Testing the correlations of five spins 1

Let Cᵢⱼ = ⟨Sᵢ·Sⱼ⟩, with ħ = 1. Does any state have these values?
  (a) C₁₂ = 0, C₁₃ = −0.2, C₁₄ = −0.4, C₁₅ = 0, C₂₃ = −1.6, C₂₄ = 0, C₂₅ = −0.4, C₃₄ = 0, C₃₅ = 0.2, C₄₅ = −1.4
  (b) C₁₂ = 0.6, C₁₃ = −0.6, C₁₄ = −0.6, C₁₅ = −1.4, C₂₃ = −1.2, C₂₄ = −0.8, C₂₅ = −0.6, C₃₄ = 0.6, C₃₅ = 0.6, C₄₅ = 0.6
  (c) C₁₂ = −0.6, C₁₃ = −1.4, C₁₄ = 0, C₁₅ = 0, C₂₃ = 0, C₂₄ = −1.2, C₂₅ = −0.2, C₃₄ = 0, C₃₅ = 0, C₄₅ = −0.4

(a) Each lies in a pair's range, [−2, 1]. The total spin S of a group fixes Σ Sᵢ·Sⱼ over its pairs at [S(S+1) − Σ s(s+1)]/2, and two groups with largest spins a ≥ b have a scalar product of at least −b(a + 1). So sums of C have floors, which the tables test on each group of sites.

For three sites, the sum over all pairs is at least (0 − 3·2)/2, at S = 0. The sum from each site in turn to the rest, such as C₁₂ + C₁₃, is at least (−1)·3.
sites | all pairs ≥ −3 | each site with the rest ≥ −3
1 2 3 | −1.8 | −0.2, −1.6, −1.8
1 2 4 | −0.4 | −0.4, 0, −0.4
1 2 5 | −0.4 | 0, −0.4, −0.4
1 3 4 | −0.6 | −0.6, −0.2, −0.4
1 3 5 | 0 | −0.2, 0, 0.2
1 4 5 | −1.8 | −0.4, −1.8, −1.4
2 3 4 | −1.6 | −1.6, −1.6, 0
2 3 5 | −1.8 | −2, −1.4, −0.2
2 4 5 | −1.8 | −0.4, −1.4, −1.8
3 4 5 | −1.2 | 0.2, −1.4, −1.2

For four sites, the sum over all pairs is at least (0 − 4·2)/2, at S = 0. The sum from each site in turn to the rest, such as C₁₂ + C₁₃ + C₁₄, is at least (−1)·4. The three ways of splitting them into two pairs give sums such as C₁₃ + C₁₄ + C₂₃ + C₂₄, of at least (−2)·3.
sites | all pairs ≥ −4 | each site with the rest ≥ −4 | two against two ≥ −6
1 2 3 4 | −2.2 | −0.6, −1.6, −1.8, −0.4 | −2.2, −2, −0.2
1 2 3 5 | −2 | −0.2, −2, −1.6, −0.2 | −2.2, −1.4, −0.4
1 2 4 5 | −2.2 | −0.4, −0.4, −1.8, −1.8 | −0.8, −1.4, −2.2
1 3 4 5 | −1.8 | −0.6, 0, −1.8, −1.2 | −0.2, −1.6, −1.8
2 3 4 5 | −3.2 | −2, −1.4, −1.4, −1.6 | −0.2, −3.4, −2.8

For five sites, the sum over all pairs is at least (0 − 5·2)/2, at S = 0. The sum from each site in turn to the rest, such as C₁₂ + C₁₃ + C₁₄ + C₁₅, is at least (−1)·5.
sites | all pairs ≥ −5 | each site with the rest ≥ −5
1 2 3 4 5 | −3.8 | −0.6, −2, −1.6, −1.8, −1.6

All pass, which alone proves nothing. They belong to the mixture of 70% (2,3)(4,5)↑₁, 20% (1,4)↓₂↑₃↑₅ and 10% (1,3)(2,5)↑₄, where (i,j) is a singlet and an arrow a fully polarized spin.

(b) Each lies in a pair's range, [−2, 1].

sites | all pairs ≥ −3 | each site with the rest ≥ −3
1 2 3 | −1.2 | 0, −0.6, −1.8
1 2 4 | −0.8 | 0, −0.2, −1.4
1 2 5 | −1.4 | −0.8, 0, −2
1 3 4 | −0.6 | −1.2, 0, 0
1 3 5 | −1.4 | −2, 0, −0.8
1 4 5 | −1.4 | −2, 0, −0.8
2 3 4 | −1.4 | −2, −0.6, −0.2
2 3 5 | −1.2 | −1.8, −0.6, 0
2 4 5 | −0.8 | −1.4, −0.2, 0
3 4 5 | 1.8 | 1.2, 1.2, 1.2

sites | all pairs ≥ −4 | each site with the rest ≥ −4 | two against two ≥ −6
1 2 3 4 | −2 | −0.6, −1.4, −1.2, −0.8 | −3.2, −0.6, −0.2
1 2 3 5 | −2.6 | −1.4, −1.2, −1.2, −1.4 | −3.8, −1.4, 0
1 2 4 5 | −2.2 | −1.4, −0.8, −0.8, −1.4 | −3.4, −1, 0
1 3 4 5 | −0.8 | −2.6, 0.6, 0.6, −0.2 | −0.8, −0.8, 0
2 3 4 5 | −0.8 | −2.6, 0, 0.4, 0.6 | −0.2, −0.6, −0.8

sites | all pairs ≥ −5 | each site with the rest ≥ −5
1 2 3 4 5 | −2.8 | −2, −2, −0.6, −0.2, −0.8

All pass. They belong to the mixture of 60% ↓₁↓₂↑₃↑₄↑₅, 30% (1,5)(2,3)↑₄ and 10% (1,5)(2,4)↑₃.

(c) Each lies in a pair's range, [−2, 1].

sites | all pairs ≥ −3 | each site with the rest ≥ −3
1 2 3 | −2 | −2, −0.6, −1.4
1 2 4 | −1.8 | −0.6, −1.8, −1.2
1 2 5 | −0.8 | −0.6, −0.8, −0.2
1 3 4 | −1.4 | −1.4, −1.4, 0
1 3 5 | −1.4 | −1.4, −1.4, 0
1 4 5 | −0.4 | 0, −0.4, −0.4
2 3 4 | −1.2 | −1.2, 0, −1.2
2 3 5 | −0.2 | −0.2, 0, −0.2
2 4 5 | −1.8 | −1.4, −1.6, −0.6
3 4 5 | −0.4 | 0, −0.4, −0.4

sites | all pairs ≥ −4 | each site with the rest ≥ −4 | two against two ≥ −6
1 2 3 4 | −3.2 | −2, −1.8, −1.4, −1.2 | −2.6, −0.6, −3.2
1 2 3 5 | −2.2 | −2, −0.8, −1.4, −0.2 | −1.6, −0.6, −2.2
1 2 4 5 | −2.4 | −0.6, −2, −1.6, −0.6 | −1.4, −2.2, −1.2
1 3 4 5 | −1.8 | −1.4, −1.4, −0.4, −0.4 | 0, −1.8, −1.8
2 3 4 5 | −1.8 | −1.4, 0, −1.6, −0.6 | −1.4, −0.6, −1.6

sites | all pairs ≥ −5 | each site with the rest ≥ −5
1 2 3 4 5 | −3.8 | −2, −2, −1.4, −1.6, −0.6

All pass. They belong to the mixture of 50% (1,3)(2,4)↑₅, 30% (1,2)(4,5)↑₃ and 20% (1,3)↓₂↑₄↑₅.